Ising model on the Shastry–Sutherland lattice, with J₁, J₂, J₃, J₄ and J₇

The infinite Shastry–Sutherland lattice has sites (1,−2), (−2,−1), (2,1), (−1,2), repeated with periods (6,0) and (0,6), with metric R² = x² + y². Each site has a spin σ = ±1, and H = Σ J σᵢσⱼ, counting each pair once, with couplings labelled by symmetry class.

class | R² | example | pairs per site
1 | 8 | (4,−1) to (2,1) | 1/2
2 | 10 | (2,1) to (−1,2) | 2
3 | 20 | (−2,−1) to (2,1) | 1
4 | 32 | (1,−2) to (5,2) | 1/2
7 | 58 | (−5,−2) to (2,1) | 2

Bound the ground-state energy per site, E₀, for (J₁, J₂, J₃, J₄, J₇) = (5, 2, 1, −1, −1), (5, −3, −1, 1, 2), (20, 5, −11, −7, −6) and (6, 3, −3, −2, −2).

With spatial averages C = ⟨σᵢσⱼ⟩, the energy per site is E = (1/2)J₁C₁ + 2J₂C₂ + J₃C₃ + (1/2)J₄C₄ + 2J₇C₇. An inequality that holds in every state of a small cluster can be averaged over all the cluster's symmetry images. That makes it a linear constraint on these moments in any configuration, periodic or not. Below, a, b, c, … are the values on a cluster's sites, in order, and brackets give the classes of their pairs. Each step adds a constraint that the last optimum violates, and minimizes E again. The steps were picked from a wider search, with the final certificate known.

For (5, 2, 1, −1, −1), E = (5/2)C₁ + 4C₂ + C₃ − (1/2)C₄ − 2C₇. Term by term, E ≥ −10 at the moments (C₁, C₂, C₃, C₄, C₇) = (−1, −1, −1, 1, 1).
On the triangle a (2,1), b (−1,2), c (1,4) [bc in class 1; ab, ac in 2], ⟨(a+b+c)²⟩ = 3 + 2C₁ + 4C₂ ≥ 1, as the sum is odd, so L₁ = 1 + C₁ + 2C₂ ≥ 0. It was −2 at the last optimum; now linear programming gives E ≥ −6 at (−1, 0, −1, 1, 1).
On the triangle a (−2,−1), b (2,1), c (5,2) [bc in 2; ab in 3; ac in 7], (a+b−c)² ≥ 1 gives L₂ = 1 − C₂ + C₃ − C₇ ≥ 0. It was −1; now E ≥ −5 at (−1, 0, 0, 1, 1).
On (1,−2), (2,1), (−2,5) [ab in 2; bc in 4; ac in 7], (a+b−c)² ≥ 1 gives L₃ = 1 + C₂ − C₄ − C₇ ≥ 0. It was −1; now E ≥ −9/2 at (−1, 0, 0, 0, 1).
On (1,−2), (5,2), (−2,5) [ab in 4; ac, bc in 7], (a+b−c)² ≥ 1 gives L₄ = 1 + C₄ − 2C₇ ≥ 0. It was −1; now E ≥ −13/3 at (−1, 0, −1/3, 1/3, 2/3).
The certificate is E + 13/3 = (13/6)L₁ + L₂ + (2/3)L₃ + (1/6)L₄ + (1/3)(1 + C₁), in which no term is negative. From above, a search of periodic cells suggests σ = −1 only where y ≡ 1, 2, 5, 8, 13, 16 mod 18 (12-site cell). Per cell 6 of 6, 12 of 24, 8 of 12, 2 of 6 and 4 of 24 pairs are antiparallel, which matches the optimum, so E₀ = −13/3.
Relative to the ordering energy (a uniformly random configuration’s energy minus this one’s), 13/3, the gap went 131%, 38%, 15%, 3.8%, 0, and dropping one constraint reopens it to 85% (L₁), 15% (L₂), 15% (L₃) or 3.8% (L₄). For general couplings the multipliers are (6J₂ + 4J₃ + J₄ + 2J₇)/6 on L₁, J₃ on L₂, (−J₃ − J₄ − 2J₇)/3 on L₃, (J₄ − 2J₃ − 4J₇)/6 on L₄ and (3J₁ − 6J₂ − 4J₃ − J₄ − 2J₇)/6 on (1 + C₁). Varying J₂ alone, the proof holds for −1/6 ≤ J₂ ≤ 7/3.

For (5, −3, −1, 1, 2), E = (5/2)C₁ − 6C₂ − C₃ + (1/2)C₄ + 4C₇. With L₁ to L₄, E ≥ −14 at (−1, 1, 1, −1, −1).
On the sites of L₁, (b+c−a)² ≥ 1 gives L₅ = 1 + C₁ − 2C₂ ≥ 0. It was −2; now E ≥ −9 at (1, 1, 1, −1, −1).
On the sites of L₂, (a−b+c)² ≥ 1 gives L₆ = 1 − C₂ − C₃ + C₇ ≥ 0. It was −2; now E ≥ −7 at (−1, 0, 0, −1, −1).
On the sites of L₄, (a+b+c)² ≥ 1 gives L₇ = 1 + C₄ + 2C₇ ≥ 0. It was −2; now E ≥ −6 at (−1, 0, 0, 1, −1).
On the sites of L₃, (a−b+c)² ≥ 1 gives L₈ = 1 − C₂ − C₄ + C₇ ≥ 0. It was −1; now E ≥ −16/3 at (−1, 0, 1/3, 1/3, −2/3).
On a (1,−2), b (−1,2), c (1,4), d (8,1) [bc in 1; ab in 3; cd, da in 7], one of a = b, b ≠ c, c ≠ d, d ≠ a must fail. Their failure rates obey (1 − C₃)/2 + (1 + C₁)/2 + 2(1 + C₇)/2 ≥ 1, or L₉ = 2 + C₁ − C₃ + 2C₇ ≥ 0. It was −2/3; now E ≥ −26/5 at (−3/5, 1/5, 1/5, 1/5, −3/5).
On (1,−2), (8,1), (1,4) [ac in a further class 6, with R² = 36; ab, bc in 7], (a+b+c)² ≥ 1 gives 1 + 2C₇ + C₆ ≥ 0. On a (1,−2), b (−1,2), c (5,2), d (1,4), e (−2,5) [bd in 1; be, de in 2; ab, cd in 3; ac in 4; ad, bc in 6; ae, ce in 7], ⟨(a−b+c−d+e)²⟩ = 5 + 2C₁ − 4C₂ − 4C₃ + 2C₄ + 4C₇ − 4C₆ ≥ 1, so 2 + C₁ − 2C₂ − 2C₃ + C₄ + 2C₇ − 2C₆ ≥ 0. Adding these two with weights 2 and 1 cancels C₆ and leaves L₁₀ = 4 + C₁ − 2C₂ − 2C₃ + C₄ + 6C₇ ≥ 0. It was −4/5; now E ≥ −5 at (0, 1/2, 0, 0, −1/2).
The certificate is E + 5 = (9/4)L₅ + (1/2)L₆ + (3/4)L₇ + (1/2)L₈ + (1/4)L₁₀. Take σ = −1 only where y ≡ 1, 2, 4, 5 mod 12 (8-site cell). Per cell 2 of 4, 4 of 16, 4 of 8, 2 of 4 and 12 of 16 pairs are antiparallel, which matches the optimum, so E₀ = −5.
Relative to the ordering energy, 5, the gap went 180%, 80%, 40%, 20%, 6.7%, 4.0%, 0, and dropping one constraint reopens it to 84% (L₅), 6.7% (L₆), 12% (L₇), 20% (L₈) or 4.0% (L₁₀). The simpler choice of σ = −1 only where y ≡ 2 mod 3 (4-site cell) has moments (−1, 0, −1, −1, 0), so the certificate's nonzero terms are L₆ = 2, L₈ = 2 and L₁₀ = 4, and it lies (1/2)·2 + (1/2)·2 + (1/4)·4 = 3 above the lower bound.

For (20, 5, −11, −7, −6), E = 10C₁ + 10C₂ − 11C₃ − (7/2)C₄ − 12C₇. With L₁ to L₁₀, E ≥ −181/6 at (−1, 0, 1, 1/3, 2/3).
On the sites of L₂, (b+c−a)² ≥ 1 gives L₁₁ = 1 + C₂ − C₃ − C₇ ≥ 0. It was −2/3; now E ≥ −49/2 at (−1, 0, 1, 1, 0).
On a (−1,2), b (1,−2), c (5,2), d (1,4) [da in 1; ab, cd in 3; bc in 4], one of a = b, b = c, c = d, d ≠ a must fail. Their failure rates obey 2(1 − C₃)/2 + (1 − C₄)/2 + (1 + C₁)/2 ≥ 1, or L₁₂ = 2 + C₁ − 2C₃ − C₄ ≥ 0. It was −2; now E ≥ −137/6 at (−1, 0, 1/3, 1/3, 2/3).
On a (−1,2), b (1,−2), c (8,1), d (1,4) [da in 1; ab in 3; bc, cd in 7], one of a = b, b = c, c = d, d ≠ a must fail. Their failure rates obey (1 − C₃)/2 + 2(1 − C₇)/2 + (1 + C₁)/2 ≥ 1, or L₁₃ = 2 + C₁ − C₃ − 2C₇ ≥ 0. It was −2/3; now E ≥ −279/14 at (−5/7, −1/7, 3/7, 3/7, 3/7).
On (4,−1), (−1,2), (1,4) [bc in 1; ab, ac in a further class 5, with R² = 34], (b+c−a)² ≥ 1 gives 1 + C₁ − 2C₅ ≥ 0. On a (1,−2), b (4,−1), c (2,1), d (8,1), e (1,4) [bc in 1; ab, ac, ce in 2; bd in 3; be in 5; ae, cd in 6; ad, de in 7], ⟨(a+b+c−d+e)²⟩ = 5 + 2C₁ + 6C₂ − 2C₃ − 4C₇ + 2C₅ ≥ 1, so 2 + C₁ + 3C₂ − C₃ − 2C₇ + C₅ ≥ 0. Adding these two with weights 1 and 2 cancels C₅ and leaves L₁₄ = 5 + 3C₁ + 6C₂ − 2C₃ − 4C₇ ≥ 0. It was −4/7; now E ≥ −191/10 at (−1, 0, 1/5, 3/5, 2/5).
On a (5,−4), b (1,−2), c (7,−2), d (−2,−1), e (2,1), f (5,2), g (−2,5), k (4,5), add these lines, whose means follow the arrows:
  8ac → 8C₁
  bd + be + ef + fk → 4C₂
  −2(de + ek) − 4(ab + cf) → −12C₃
  −2(bf + eg) → −4C₄
  −(bg + fg) − 2(ad + ck) − 3(bk + df) → −12C₇
  2(dg + gk) − 2(af + bc) → 0, in class 6
Over 2⁸ states the least sum is −16, so L₁₅ = 4 + 2C₁ + C₂ − 3C₃ − C₄ − 3C₇ ≥ 0. It was −2/5; now E ≥ −71/4 at (−1, 0, 0, 1/2, 1/2).
The certificate is E + 71/4 = (31/16)L₁ + (1/8)L₃ + (7/16)L₁₄ + (27/8)L₁₅. Take σ = −1 only where 11x − y ≡ 1, 5, 7, 11, 13, 17, 19, 23, 27, 33, 39, 45 mod 48 (32-site cell). Per cell 16 of 16, 32 of 64, 16 of 32, 4 of 16 and 16 of 64 pairs are antiparallel, which matches the optimum, so E₀ = −71/4.
Relative to the ordering energy, 71/4, the gap went 70%, 38%, 29%, 12%, 7.6%, 0, and dropping one constraint reopens it to 2.6% (L₁), 0.47% (L₃), 2.0% (L₁₄) or 7.6% (L₁₅). For general couplings the multipliers are (12J₁ − 8J₂ + 12J₃ − 5J₄ + 12J₇)/16 on L₁, (4J₃ − 3J₄ − 4J₇)/8 on L₃, (J₁ − 2J₂ + 2J₃ − 2J₇)/2 on L₁₃, (8J₂ + 3J₄ − 4J₁ − 4J₃ − 4J₇)/16 on L₁₄ and (4J₇ − 4J₃ − J₄)/8 on L₁₅. Varying J₃ alone, the proof holds for −11 ≤ J₃ ≤ −37/4.

For (6, 3, −3, −2, −2), E = 3C₁ + 6C₂ − 3C₃ − C₄ − 4C₇. With L₁ to L₁₅, E ≥ −6 at (−1/2, −1/4, 1/2, 1/2, 1/4).
On a cluster of 12 sites, optimized weights (not listed), checked on all 2¹² states, give L₁₆ = 25 + 9C₁ + 19C₂ − 17C₃ − 7C₄ − 21C₇ ≥ 0. It was −3/2; now E ≥ −29/5 at (−3/5, −1/5, 3/5, 1/5, 1/5).
The certificate is E + 29/5 = (29/30)L₁ + (1/15)L₁₁ + (7/30)L₁₄ + (1/15)L₁₅ + (2/15)L₁₆. Take σ = −1 only where 4x + 3y ≡ 1, 2, 4, 5, 8, 13, 23, 28 mod 30 (20-site cell). Per cell 8 of 10, 24 of 40, 4 of 20, 4 of 10 and 16 of 40 pairs are antiparallel, which matches the optimum, so E₀ = −29/5.
Relative to the ordering energy, 29/5, the gap went 3.4%, 0, and dropping one constraint reopens it to 8.2% (L₁), 2.5% (L₁₄) or 3.4% (L₁₆). Dropping just L₁₁ or L₁₅ costs nothing. As C₂ = −1/5 + (11/30)L₁ + (4/15)L₁₁ − (1/15)L₁₄ − (7/30)L₁₅ + (1/30)L₁₆, any configuration within ε of E₀ has −1/5 − (7/2)ε ≤ C₂ ≤ −1/5 + 4ε.

The searches whose results were kept took 0.5 s.